A ground-state bootstrap for the interacting cluster chain

Each site n ∈ ℤ has a spin ½, with Pauli matrices Xₙ, Yₙ, Zₙ, and

H = Σₙ [−XₙZₙ₊₁Xₙ₊₂ − 1.5 Zₙ + 0.5 ZₙZₙ₊₁].

Without a trial state, bound ⟨XₙZₙ₊₁Xₙ₊₂⟩ and the energy per site, e, in every translation-invariant ground state.

Bounds are rounded outwards (lower ones down, upper ones up). Widths and percentages come from the printed bounds.

A ground state is stationary and no local operator A can lower its energy, so ⟨[H, A]⟩ = 0 and ⟨A†[H, A]⟩ ≥ 0. Here

[H, Xₙ] = 2i(−1.5Yₙ + 0.5Zₙ₋₁Yₙ + 0.5YₙZₙ₊₁ − Xₙ₋₁YₙXₙ₊₁),
[H, Yₙ] = 2i(1.5Xₙ − 0.5Zₙ₋₁Xₙ − 0.5XₙZₙ₊₁ − Xₙ₋₂Zₙ₋₁Zₙ + Xₙ₋₁XₙXₙ₊₁ − ZₙZₙ₊₁Xₙ₊₂),
[H, Zₙ] = 2i(Xₙ₋₂Zₙ₋₁Yₙ + YₙZₙ₊₁Xₙ₊₂).

A semidefinite program over locally translation-invariant density matrices on four spins gives only ⟨XₙZₙ₊₁Xₙ₊₂⟩ ≥ −1. Each line adds one equation, or the real part of one inequality, rescaled and with its strings translated to the origin. It was picked for its gain and brevity, from up to 12 violated ones tried at that step. Its value at the previous optimum and the program's new bound follow. Any last steps that gained almost nothing are left out.
- A = Z₁Z₂: ⟨X₁Z₂X₃⟩ ≥ 0 (was −1.00), and now ⟨XₙZₙ₊₁Xₙ₊₂⟩ ≥ −0.001.

Starting afresh from e ≤ 2.197:
- A = 2X₁Y₂ + Y₁X₂ + 2iY₁Y₂: ⟨45Z₁ − 27Z₁Z₂ − 4Z₁Z₃ + 18X₁Z₂X₃ + 6Z₁Z₂Z₃ − 4X₁Z₂X₃Z₄ − 8Z₁X₂Z₃X₄⟩ ≥ 18 (was −85.17), and now e ≤ 0.007.
- A = Z₁ + Z₂ + Z₁Z₂: ⟨2X₁X₃ + 4X₁Z₂X₃ + X₁Z₂X₃Z₄ + Z₁X₂Z₃X₄⟩ ≥ 0 (was −5.01), and now e ≤ −0.119.
- A = 2X₁ + iY₁ + X₁Z₂: ⟨8Z₁ − 4X₁X₃ + Z₁Z₃ + 8X₁Z₂X₃ − 2Z₁Z₂Z₃⟩ ≥ 5 (was −3.47), and now e ≤ −0.463.
No short condition was found that clearly improves ⟨XₙZₙ₊₁Xₙ₊₂⟩ ≤ 1.

The state may be averaged over complex conjugation and over the Pauli strings that commute with H, which settles many equations. With the remaining ones that fit the window (for single strings A within it), and the inequalities of all A on k adjacent spins, the bounds are as follows. Widths are those of e, relative to the estimate |e| ≈ 1.41707 from the trial state below.

spins | k | equations | ⟨XₙZₙ₊₁Xₙ₊₂⟩ | e | width / |e| | time
3 | 1 | 0 | −0.001 to 1 | −1.550 to −0.343 | 85% | 0.04 s
4 | 2 | 0 | −0.001 to 1 | −1.550 to −0.666 | 62% | 0.06 s
5 | 3 | 6 | 0.250 to 0.868 | −1.475 to −1.022 | 32% | 0.3 s
6 | 4 | 24 | 0.445 to 0.864 | −1.475 to −1.238 | 17% | 4 s

A matrix-product state of bond dimension 32 has ⟨XₙZₙ₊₁Xₙ₊₂⟩ = 0.7108 and proves e ≤ −1.41707. On six spins:

conditions | ⟨XₙZₙ₊₁Xₙ₊₂⟩
equations only | −0.831 to 0.864
equations, k = 1 | 0.083 to 0.864
equations, k = 2 | 0.106 to 0.864
equations, k = 3 | 0.251 to 0.864
equations, k = 4 | 0.445 to 0.864
e ≤ −1.41707 only | 0.539 to 0.875
equations, k = 4, e ≤ −1.41707 | 0.631 to 0.770

On six spins positivity alone gives e ≥ −1.475, and commutators add nothing to these digits. Without a trial state, the best bounds are 0.445 ≤ ⟨XₙZₙ₊₁Xₙ₊₂⟩ ≤ 0.864 and −1.475 ≤ e ≤ −1.238. They come from the first table's row for six spins. The programs' certificates are not printed.